Young-diagram inequalities for an SU(5) strip with two sites, one triangle and two pentagons per cell

For each n ∈ ℤ, the sites aₙ and bₙ have five states (colours), P swaps two sites, and

H = Σₙ [4 [P(aₙ, bₙ) + P(aₙ, aₙ₊₂)] + 3 [P(aₙ, bₙ₊₁) + P(bₙ, aₙ₊₂)]].

Bound the ground-state energy per cell, e, in exact rationals.

Bounds are rounded outwards (lower ones down, upper ones up), but values after ≈ are rounded to the nearest. The gap and percentages come from the printed bounds.

Averaged over n, let x = ⟨P(aₙ, bₙ)⟩, y = ⟨P(aₙ, bₙ₊₁)⟩, z = ⟨P(aₙ, aₙ₊₂)⟩ and u = ⟨P(bₙ, aₙ₊₂)⟩, so that e = 4x + 3y + 4z + 3u. A block here is two groups of sites, with one coupling inside each and one between them. The sum P(A) of all swaps in a group equals Σ(column − row) over the boxes of its Young diagram, which has at most five rows and is written by row lengths. The swaps across are P(A; B) = P(A ∪ B) − P(A) − P(B), and α⊗β → γ gives the diagrams of A, B and A ∪ B. A block's lowest level is a linear inequality on the means, and a linear program combines these.

Single bonds give x ≥ −1, y ≥ −1, z ≥ −1 and u ≥ −1, so e ≥ −4 − 3 − 4 − 3 = −14. Such blocks of three, four or five gain nothing in x, y, z and u alone.

Blocks of up to six sites:
- P(a₁, b₁, b₃, b₄, a₅; a₃) is least for [2111]⊗[1] → [21111], at −9 + 5 = −4, so x + y + 2z + u ≥ −4 (the last optimum had −5).
- 2P(a₁, a₃; b₁) − P(a₁, a₃) is least for [11]⊗[1] → [111], at 2(−3 + 1) − (−1) = −3, tied with [2]⊗[1] → [21], so 2x − z + 2u ≥ −3.
Then e = x + (11/5)(x + y + 2z + u) + (2/5)(2x − z + 2u) + (4/5)y ≥ −1 − 44/5 − 6/5 − 4/5 = −59/5 = −11.8. An optimal point is x = −1, y = −1, z = −3/5, u = −4/5.

Bring in the uncoupled p = ⟨P(aₙ, aₙ₊₁)⟩, which must cancel in the end:
- P(b₁, a₂, b₃, a₄, b₄; a₃) is least for [2111]⊗[1] → [21111], at −9 + 5 = −4, so x + y + u + 2p ≥ −4.
- 2P(a₁, a₂; b₂) − P(a₁, a₂) is least for [11]⊗[1] → [111], at 2(−3 + 1) − (−1) = −3, tied with [2]⊗[1] → [21], so 2x + 2y − p ≥ −3.
Then e = (1/3)x + (13/6)(x + y + 2z + u) + (1/6)(x + y + u + 2p) + (1/3)(2x + 2y − p) + (1/3)(2x − z + 2u) ≥ −1/3 − 26/3 − 2/3 − 1 − 1 = −35/3 ≈ −11.6667. An optimal point is x = −1, y = −5/6, z = −2/3, u = −5/6, p = −2/3.

Bring in the uncoupled q = ⟨P(bₙ, bₙ₊₂)⟩ and r = ⟨P(aₙ, aₙ₊₃)⟩, which must cancel in the end:
- 3P(a₁, a₂, a₄; b₂) − P(a₁, a₂, a₄) is least for [111]⊗[1] → [1111], at 3(−6 + 3) − (−3) = −6, tied with [21]⊗[1] → [211] and [3]⊗[1] → [31], so 3x + 3y − z + 3u − p − r ≥ −6.
- P(a₁, a₂, b₄; b₂, a₃, a₄) is least for [111]⊗[21] → [21111], at −9 + 3 − 0 = −6, tied with [21]⊗[111] → [21111], so 2x + 2y + 2z + p + q + r ≥ −6.
- 2P(b₁, b₃; a₃) − P(b₁, b₃) is least for [11]⊗[1] → [111], at 2(−3 + 1) − (−1) = −3, tied with [2]⊗[1] → [21], so 2x + 2u − q ≥ −3.
Then e = (5/9)x + (17/9)(x + y + 2z + u) + (2/9)(3x + 3y − z + 3u − p − r) + (2/9)(2x + 2y + 2z + p + q + r) + (2/9)(2x + 2u − q) ≥ −5/9 − 68/9 − 4/3 − 4/3 − 2/3 = −103/9 ≈ −11.4444. An optimal point is x = −1, y = −5/9, z = −7/9, u = −8/9, p = −1/9, q = −7/9, r = −4/9.

All two-group blocks of up to six among nine consecutive sites (ordered a₁, b₁, a₂, …), with 16 unknowns, give e ≥ −11.4135 from 14 inequalities, a separate certificate that is not printed. The uncoupled p, q and r were picked with hindsight, by trying subsets of the means in this program's certificate.

From above, take products of antisymmetrized blocks. A swap is −1 inside one, and between blocks its mean is the chance of equal colours. Periods of 1, 2, 3, 4 and 5 cells were searched.
- Single sites, repeated every three cells: give colour 1 to a₁, b₃, colour 2 to b₁, a₂ and colour 3 to b₂, a₃. Then x = 0, y = 0, z = 0 and u = 0, so e ≤ 0.
- Pairs, repeated every four cells: antisymmetrize a₁b₁ in colours {1, 2}, b₂a₄ in colours {3, 4}, a₃b₃ in colours {3, 4} and b₄a₆ in colours {1, 2}. Then x = (−2×1 + 2×0)/4 = −1/2, y = 0, z = 0 and u = (2×0 − 2×1)/4 = −1/2, so e ≤ −7/2 = −3.5.
- Up to five sites, repeated every five cells: antisymmetrize a₁b₁a₃b₃a₅ in a singlet and a₂b₂a₄b₄b₅ in a singlet. Then x = (−4×1 + 1/5)/5 = −19/25, y = (4×1/5 − 1)/5 = −1/25, z = (−3×1 + 2×1/5)/5 = −13/25 and u = (−3×1 + 2×1/5)/5 = −13/25, so e ≤ −34/5 = −6.8.

Numerically, weighted clusters of 7 sites certify e ≥ −11.599 (0.2 s), and a matrix-product state of bond dimension 32 certifies e ≤ −7.281 (45 s). The gap between the rational bounds −11.4135 (from all two-group blocks) and −34/5 is 4.61, about 46% of the best upper bound's depth below the infinite-temperature energy of 2.8.

The matrix-product state has x = −0.828, y = −0.080, z = −0.433, u = −0.667, p = 0.197, q = −0.228 and r = 0.113 (uncertified).

With coupling J on the y and u bonds, e = 4x + Jy + 4z + Ju. Leaving out the uncoupled pairs, the inequalities above give:

J | optimal x, y, z, u | e ≥
0 to 2 | −1, 0, −1, −1 | −8 − J
2 to 4 | −1, −1, −3/5, −4/5 | −32/5 − (9/5)J
4 to 16 | −4/5, −1, −3/5, −1 | −28/5 − 2J